Free energy of the lattice gas with at most two particles to a bond on the square lattice

The infinite square lattice has a site at each integer (x,y). Bonds join sites that differ by (1,0) or (0,1). Each site holds n = 0 to 2 particles, and cᵢⱼ is 1 if nᵢ + nⱼ > 2 and otherwise 0. The Boltzmann weight has a factor (1 − cᵢⱼ) for each bond and 2^nᵢ for each site. Bound κ = lim Z^(1/N), where Z sums these weights on a rectangle of N sites with free boundaries. The free energy per site is −kT ln κ.

Bounds are rounded outwards (lower ones down, upper ones up), and the gaps between them come from the printed numbers.

Let λₙ and μₙ be the growth factors of Z per row on an open strip and on a cylinder, with rows of n sites. Building Z column by column instead uses a matrix S that is symmetric, because the weights are mirror symmetric. Rayleigh's principle for S, with half of a strip as trial vector, gives κ^(n−m) ≥ λₙ/λₘ for odd m < n, and tr Sⁿ gives κⁿ ≤ μₙ for even n (Calkin–Wilf).

Each growth factor is the top eigenvalue of a transfer matrix T. Rows equivalent under spatial symmetry form one class. Entry (i, j) sums the weights of all rows of class j that can follow one of class i. Rows that are forbidden, or that nothing can follow, are left out.

Strip of 1, on 0, 1, 2: T = [1 2 4; 1 2 0; 1 0 0] has the characteristic factor x³ − 3x² − 4x + 8, so λ₁ ≈ 3.4893.
Strip of 2, on 00, 01, 02, 11: T = [1 4 8 4; 1 4 4 4; 1 2 4 0; 1 4 0 4] has the characteristic factor x³ − 13x² + 20x + 72, so λ₂ ≈ 10.416. Closing it changes nothing, so μ₂ = λ₂.
Strip of 3, on 000, 001, 002, 010, 011, 020, 101, 102, 111, 202: T = [1 4 8 2 8 4 4 16 8 16; 1 4 4 2 8 4 4 8 8 0; 1 2 4 2 4 4 0 0 0 0; 1 4 8 2 8 0 4 16 8 16; 1 4 4 2 8 0 4 8 8 0; 1 4 8 0 0 0 4 16 0 16; 1 4 0 2 8 4 4 0 8 0; 1 2 0 2 4 4 0 0 0 0; 1 4 0 2 8 0 4 0 8 0; 1 0 0 2 0 4 0 0 0 0] maps (50, 40, 17, 47, 37, 27, 34, 15, 31, 8) to (1596, 1280, 548, 1488, 1172, 850, 1092, 480, 984, 252), so 850/27 ≤ λ₃ ≤ 548/17. Numerically, λ₃ ≈ 31.825.
Cylinder of 3, on 000, 001, 002, 011, 111: T = [1 6 12 12 8; 1 6 8 12 8; 1 4 8 4 0; 1 6 4 12 8; 1 6 0 12 8] has the characteristic factor x³ − 35x² + 156x + 648, so μ₃ ≈ 28.803.
Strip of 4, on 0000, 0001, 0002, 0010, 0011, 0020, 0101, 0102, 0110, 0111, 0201, 0202, 1001, 1002, 1011, 1102, 1111, 2002: T = [1 4 8 4 8 8 8 16 4 16 16 32 4 16 16 32 16 16; 1 4 4 4 8 8 8 8 4 16 16 16 4 8 16 16 16 0; 1 2 4 4 4 8 4 8 4 8 8 16 0 0 0 0 0 0; 1 4 8 4 8 4 8 16 4 16 8 16 4 16 16 32 16 16; 1 4 4 4 8 4 8 8 4 16 8 0 4 8 16 16 16 0; 1 4 8 2 4 4 4 8 0 0 8 16 4 16 8 16 0 16; 1 4 4 4 8 4 8 8 4 16 8 16 4 8 16 16 16 0; 1 2 4 4 4 4 4 8 4 8 8 16 0 0 0 0 0 0; 1 4 8 4 8 0 8 16 4 16 0 0 4 16 16 32 16 16; 1 4 4 4 8 0 8 8 4 16 0 0 4 8 16 16 16 0; 1 4 4 2 4 4 4 8 0 0 8 16 4 8 8 16 0 0; 1 2 4 2 0 4 4 8 0 0 8 16 0 0 0 0 0 0; 1 4 0 4 8 8 8 0 4 16 16 0 4 0 16 0 16 0; 1 2 0 4 4 8 4 0 4 8 8 0 0 0 0 0 0 0; 1 4 0 4 8 4 8 0 4 16 8 0 4 0 16 0 16 0; 1 2 0 4 4 4 4 0 4 8 8 0 0 0 0 0 0 0; 1 4 0 4 8 0 8 0 4 16 0 0 4 0 16 0 16 0; 1 0 0 4 0 8 0 0 4 0 0 0 0 0 0 0 0 0] maps (49, 41, 18, 45, 37, 23, 38, 17, 41, 34, 20, 10, 34, 14, 31, 13, 29, 6) to (4773, 3989, 1759, 4361, 3577, 2207, 3737, 1667, 3949, 3325, 1927, 993, 3301, 1391, 3049, 1299, 2797, 577), so 2207/23 ≤ λ₄ ≤ 1299/13. Numerically, λ₄ ≈ 97.526.
Cylinder of 4, on 0000, 0001, 0002, 0011, 0101, 0102, 0111, 0202, 1111: T = [1 8 16 16 8 32 32 32 16; 1 8 12 16 8 24 32 16 16; 1 6 12 8 4 16 8 16 0; 1 8 8 16 8 16 32 0 16; 1 8 8 16 8 16 32 16 16; 1 6 8 8 4 16 8 16 0; 1 8 4 16 8 8 32 0 16; 1 4 8 0 4 16 0 16 0; 1 8 0 16 8 0 32 0 16] maps (33, 30, 14, 27, 28, 13, 25, 8, 23) to (2993, 2705, 1245, 2417, 2545, 1189, 2257, 713, 2097), so 1245/14 ≤ μ₄ ≤ 1189/13. Numerically, μ₄ ≈ 90.315.

Each eigenvalue lies between a Rayleigh quotient and the largest ratio (Tv)ᵢ/vᵢ of a positive vector (Collatz–Wielandt), and what follows uses those enclosures unrounded, or the exact values. The table takes the best m, and gives the least gap so far in ln κ over the estimated entropy, Δ ≈ 0.679 per site.
n | m | κ ≥ | κ ≤ | gap/Δ | time
2 | 1 | 2.9852 | 3.2275 | 11% | <0.01 s
3 | 1 | 3.0200 | – | 9.8% | <0.01 s
4 | 3 | 3.0644 | 3.0828 | 0.88% | <0.01 s
5 | 3 | 3.0670 | – | 0.76% | <0.01 s
6 | 5 | 3.0716 | 3.0739 | 0.11% | <0.01 s
7 | 5 | 3.0720 | – | 0.091% | <0.01 s
8 | 7 | 3.07273 | 3.07304 | 0.015% | 0.06 s
9 | 7 | 3.07279 | – | 0.012% | 0.05 s
10 | 9 | 3.072893 | 3.072937 | 0.0021% | 0.8 s
11 | 9 | 3.072901 | – | 0.0017% | 0.7 s
12 | 11 | 3.0729169 | 3.0729234 | 0.00031% | 10 s

Parity matters here: μ₃^(1/3) = 3.0653 is below κ.

Altogether 1.1226272 ≤ ln κ ≤ 1.1226294. With all weights raised to the powers 1 ∓ 0.005, μ₁₂ gives κ ≤ 3.0661215 and κ ≤ 3.0797484. As ln κ is convex in that power, chords to κ ≥ 3.0729169 bound its slope, the mean log weight per site: 0.4427 ≤ ⟨ln w⟩ ≤ 0.4442. So the entropy has 0.6784 ≤ ln κ − ⟨ln w⟩ ≤ 0.6800.